Bazley's bounds for two particles in a three-dimensional trap, with softened dipolar repulsion

Two particles in ℝ³ have H = ½(p₁² + p₂² + r₁² + r₂²) + V in oscillator units, with V = 30/(1 + r³) at distance r. E is the second level with relative angular momentum 4 (as for bosons) and an unexcited centre of mass.

Bounds are rounded outwards (lower ones down, upper ones up). Gaps come from the printed numbers.

Write the state as f(r) times the free r⁴ exp(−r²/4). On f, H = 7 + K + V, and means ⟨…⟩ have the weight r¹⁰ exp(−r²/2). Here Krᵏ = k rᵏ − k(k + 9) rᵏ⁻², so Kr² = −22 + 2r² and Kr⁴ = −52r² + 4r⁴. ⟨Krᵏ⟩ = 0 and ⟨r⟩ = μ = (256/63)√(2/π) ≈ 3.242198 give ⟨r²⟩ = 11, ⟨r³⟩ = 12μ, ⟨r⁴⟩ = 143, ⟨r⁵⟩ = 168μ, ⟨r⁶⟩ = 2145, ⟨r⁷⟩ = 2688μ, ⟨r⁸⟩ = 36465, ⟨r⁹⟩ = 48384μ and ⟨r¹¹⟩ = 967680μ.

K has eigenfunctions f₀ = 1, f₁ = 1 − (1/11)r² and f₂ = 1 − (2/11)r² + (1/143)r⁴, at 0, 2 and 4, and ⟨f₁²⟩ = ⟨1 − (2/11)r² + (1/121)r⁴⟩ = 1 − 2 + 13/11 = 2/11 and ⟨f₂²⟩ = ⟨1 − (4/11)r² + (74/1573)r⁴ − (4/1573)r⁶ + (1/20449)r⁸⟩ = 1 − 4 + 74/11 − 60/11 + 255/143 = 8/143. If P projects on the first n, Schwarz's inequality gives Bazley's V ≥ P(PV⁻¹P)⁻¹P. K plus this smaller operator is an n × n matrix with all other levels untouched, so its levels are lower bounds. V⁻¹ = (1 + r³)/30 needs
⟨f₀|1 + r³|f₀⟩ = ⟨1 + r³⟩ = 1 + 12μ
⟨f₀|1 + r³|f₁⟩ = ⟨1 − (1/11)r² + r³ − (1/11)r⁵⟩ = 1 − 1 + 12μ − (168/11)μ = −(36/11)μ
⟨f₁|1 + r³|f₁⟩ = ⟨1 − (2/11)r² + r³ + (1/121)r⁴ − (2/11)r⁵ + (1/121)r⁷⟩ = 2/11 + (444/121)μ
⟨f₀|1 + r³|f₂⟩ = ⟨1 − (2/11)r² + r³ + (1/143)r⁴ − (2/11)r⁵ + (1/143)r⁷⟩ = (36/143)μ
⟨f₁|1 + r³|f₂⟩ = ⟨1 − (3/11)r² + r³ + (37/1573)r⁴ − (3/11)r⁵ − (1/1573)r⁶ + (37/1573)r⁷ − (1/1573)r⁹⟩ = −(2124/1573)μ
⟨f₂|1 + r³|f₂⟩ = ⟨1 − (4/11)r² + r³ + (74/1573)r⁴ − (4/11)r⁵ − (4/1573)r⁶ + (74/1573)r⁷ + (1/20449)r⁸ − (4/1573)r⁹ + (1/20449)r¹¹⟩ = 8/143 + (33708/20449)μ.
Normalized, V⁻¹ ≈ [[1.330, −0.8295, 0.1150], [−0.8295, 2.214, −1.447], [0.1150, −1.447, 3.218]], which is inverted before rounding.
For n = 2, inverting and adding K gives [[0.9809, 0.3674], [0.3674, 2.5892]], with second eigenvalue 1.78505 + √(0.80415² + 0.3674²) ≈ 2.669 < 4, so E − 7 ≥ 2.669.
For n = 3, inverting and adding K gives [[1.0646, 0.5295, 0.2000], [0.5295, 2.9028, 0.3870], [0.2000, 0.3870, 4.4777]], with second eigenvalue 2.928 < 6, so E − 7 ≥ 2.927.

Rayleigh–Ritz in the same functions gives upper bounds. Here are the bounds on E − 7, with gaps relative to V's shift of this level, about 0.988.
n | lower | upper | gap
2 | 2.669 | 3.430 | 77%
3 | 2.927 | 3.006 | 8.0%
4 | 2.974 | 2.991 | 1.7%
8 | 2.987743 | 2.987843 | 0.010%
16 | 2.9878354 | 2.9878380 | 0.00026%
32 | 2.987837490 | 2.987837542 | 5.3×10⁻⁶%
Inner projections and Rayleigh–Ritz on 12 powers of r, odd ones included (70 ms), give 2.987837522 ≤ E − 7 ≤ 2.987837543. Altogether 9.987837522 ≤ E ≤ 9.987837542.